Sharing the field among bonds: the XYZ model in a field on a square

Each site has a spin ½ with Pauli matrices X, Y, Z, and a string is a product of these. Enclose the lowest eigenvalue E₀ of
  (a) H = 2X₁X₂ − 2Y₁Y₂ + 2Z₁Z₂ − 4X₁X₄ − Y₁Y₄ − 4X₂X₃ − Y₂Y₃ + 2X₃X₄ − 2Y₃Y₄ + 2Z₃Z₄ − 8Z₁ − 8Z₂ − 8Z₃ − 8Z₄
  (b) H = 4X₁X₂ + 4X₁X₄ + 4X₂X₃ + 4X₃X₄ − Z₁ − Z₂ − Z₃ − Z₄
  (c) H = −5X₁X₂ − Y₁Y₂ + 4X₁X₄ − Y₁Y₄ + 4X₂X₃ − Y₂Y₃ − 5X₃X₄ − Y₃Y₄ − 8Z₁ − 3Z₂ − 8Z₃ − 3Z₄

Bounds are rounded outwards (lower ones down, upper ones up). Percentages come from the rounded numbers as printed.

(a) Giving each term its own lowest eigenvalue, E₀ ≥ −54. On one bond, ZZ = q = ±1 is conserved, so YY = −qXX and the second Z is q times the first. That leaves two anticommuting strings, so xXX + yYY + zZZ with fields −b and −b′ has the lowest level qz − √((x − qy)² + (b + qb′)²), listed below for q = 1 and then −1. Each site's field may be divided among its bonds so as to raise the total. Split H into the left sides of
  2X₁X₂ − 2Y₁Y₂ + 2Z₁Z₂ − (9/2)Z₁ − (9/2)Z₂ ≥ min(2 − √(4² + 9²), −2 − √(0² + 0²)) = 2 − √97
  −4X₁X₄ − Y₁Y₄ − (7/2)Z₁ − (7/2)Z₄ ≥ min(−√(3² + 7²), −√(5² + 0²)) = −√58
  −4X₂X₃ − Y₂Y₃ − (7/2)Z₂ − (7/2)Z₃ ≥ −√58
  2X₃X₄ − 2Y₃Y₄ + 2Z₃Z₄ − (9/2)Z₃ − (9/2)Z₄ ≥ 2 − √97
So E₀ ≥ 4 − 2√58 − 2√97 ≥ −30.9293.

For an upper bound, start from the state with Z₁ = Z₂ = Z₃ = Z₄ = 1. With c = cos θ and s = sin θ, U = exp(iθG/2) has U†PU = cP + i·sPG if P anticommutes with G. Apply U in turn for
  G = Y₃X₄, c₁ = 24/25, s₁ = 7/25
  G = X₁Y₂, c₂ = 24/25, s₂ = 7/25
  G = X₂Y₃, c₃ = 40/41, s₃ = −9/41
  G = X₁Y₄, c₄ = 40/41, s₄ = −9/41
Only products of the fixed strings have nonzero means in the starting state, so ⟨X₁X₂⟩ = −s₂ = −7/25, ⟨Y₁Y₂⟩ = s₂c₃c₄ + s₁s₃s₄ = 7/25, ⟨Z₁Z₂⟩ = ⟨Z₃Z₄⟩ = c₃c₄ + s₁s₂s₃s₄ = 1003969/1050625, ⟨X₁X₄⟩ = −c₁s₄ = 216/1025, ⟨Y₁Y₄⟩ = c₂s₄ = −216/1025, ⟨X₂X₃⟩ = −c₁s₃ = 216/1025, ⟨Y₂Y₃⟩ = c₂s₃ = −216/1025, ⟨X₃X₄⟩ = −s₁c₃c₄ − s₂s₃s₄ = −7/25, ⟨Y₃Y₄⟩ = s₁ = 7/25, ⟨Z₁⟩ = c₂c₄ = 192/205, ⟨Z₂⟩ = c₂c₃ = 192/205, ⟨Z₃⟩ = c₁c₃ = 192/205, ⟨Z₄⟩ = c₁c₄ = 192/205. This gives ⟨H⟩ = 2·(−7/25) − 2·(7/25) + 2·(1003969/1050625) − 4·(216/1025) + 216/1025 − 4·(216/1025) + 216/1025 + 2·(−7/25) − 2·(7/25) + 2·(1003969/1050625) − 8·(192/205) − 8·(192/205) − 8·(192/205) − 8·(192/205) ≤ −29.6527.

Hence −30.9293 ≤ E₀ ≤ −29.6527, a gap of 4.3% of the trial energy's depth below the spectrum's mean (at 0). Numerically (uncertified) E₀ ≈ −29.8147, so the lower bound has 87% of the slack.

(b) Term by term, E₀ ≥ −20. Split H into the left sides of
  4X₁X₂ − (1/2)Z₁ − (1/2)Z₂ ≥ min(−√(4² + 1²), −√(4² + 0²)) = −√17
  4X₁X₄ − (1/2)Z₁ − (1/2)Z₄ ≥ −√17
  4X₂X₃ − (1/2)Z₂ − (1/2)Z₃ ≥ −√17
  4X₃X₄ − (1/2)Z₃ − (1/2)Z₄ ≥ −√17
So E₀ ≥ −4√17 ≥ −16.4925.

For an upper bound, take these blocks side by side (unnormalized, with Z = 1 on ↑):
  7|↑⟩ − 6|↓⟩ on site 1, with ⟨X₁⟩ = −84/85, ⟨Z₁⟩ = 13/85
  7|↑⟩ + 6|↓⟩ on site 2, with ⟨X₂⟩ = 84/85, ⟨Z₂⟩ = 13/85
  7|↑⟩ − 6|↓⟩ on site 3, with ⟨X₃⟩ = −84/85, ⟨Z₃⟩ = 13/85
  7|↑⟩ + 6|↓⟩ on site 4, with ⟨X₄⟩ = 84/85, ⟨Z₄⟩ = 13/85
A term's mean is the product of its parts' means in the blocks. This gives ⟨H⟩ = 4·(−84/85)·(84/85) + 4·(−84/85)·(84/85) + 4·(84/85)·(−84/85) + 4·(−84/85)·(84/85) − 13/85 − 13/85 − 13/85 − 13/85 ≤ −16.2375.

Hence −16.4925 ≤ E₀ ≤ −16.2375, a gap of 1.6% of the trial energy's depth below the spectrum's mean (at 0). Numerically E₀ ≈ −16.2558, so the lower bound has 93% of the slack.

(c) Term by term, E₀ ≥ −44. Split H into the left sides of
  −5X₁X₂ − Y₁Y₂ − (7/2)Z₁ − (3/2)Z₂ ≥ min(−√(4² + 5²), −√(6² + 2²)) = −√41
  4X₁X₄ − Y₁Y₄ − (9/2)Z₁ − (3/2)Z₄ ≥ min(−√(5² + 6²), −√(3² + 3²)) = −√61
  4X₂X₃ − Y₂Y₃ − (3/2)Z₂ − (9/2)Z₃ ≥ −√61
  −5X₃X₄ − Y₃Y₄ − (7/2)Z₃ − (3/2)Z₄ ≥ −√41
So E₀ ≥ −2√41 − 2√61 ≥ −28.4268.

For an upper bound, take these blocks side by side:
  6|↑↑⟩ + 3|↑↓⟩ − 2|↓↑⟩ − 2|↓↓⟩ on sites 1 and 4, with ⟨X₁⟩ = ⟨X₁X₄⟩ = −36/53, ⟨Y₁⟩ = ⟨Y₄⟩ = 0, ⟨Z₁⟩ = 37/53, ⟨X₄⟩ = 44/53, ⟨Z₄⟩ = 27/53, ⟨Y₁Y₄⟩ = 12/53
  6|↑↑⟩ + 2|↑↓⟩ − 3|↓↑⟩ − 2|↓↓⟩ on sites 2 and 3, with ⟨X₂⟩ = −44/53, ⟨Y₂⟩ = ⟨Y₃⟩ = 0, ⟨Z₂⟩ = 27/53, ⟨X₃⟩ = 36/53, ⟨Z₃⟩ = 37/53, ⟨X₂X₃⟩ = −36/53, ⟨Y₂Y₃⟩ = 12/53
This gives ⟨H⟩ = −5·(−36/53)·(−44/53) + 4·(−36/53) − 12/53 + 4·(−36/53) − 12/53 − 5·(36/53)·(44/53) − 8·(37/53) − 3·(27/53) − 8·(37/53) − 3·(27/53) ≤ −25.7522.

Hence −28.4268 ≤ E₀ ≤ −25.7522, a gap of 10% of the trial energy's depth below the spectrum's mean (at 0). Numerically E₀ ≈ −26.7050, so the lower bound has 64% of the slack.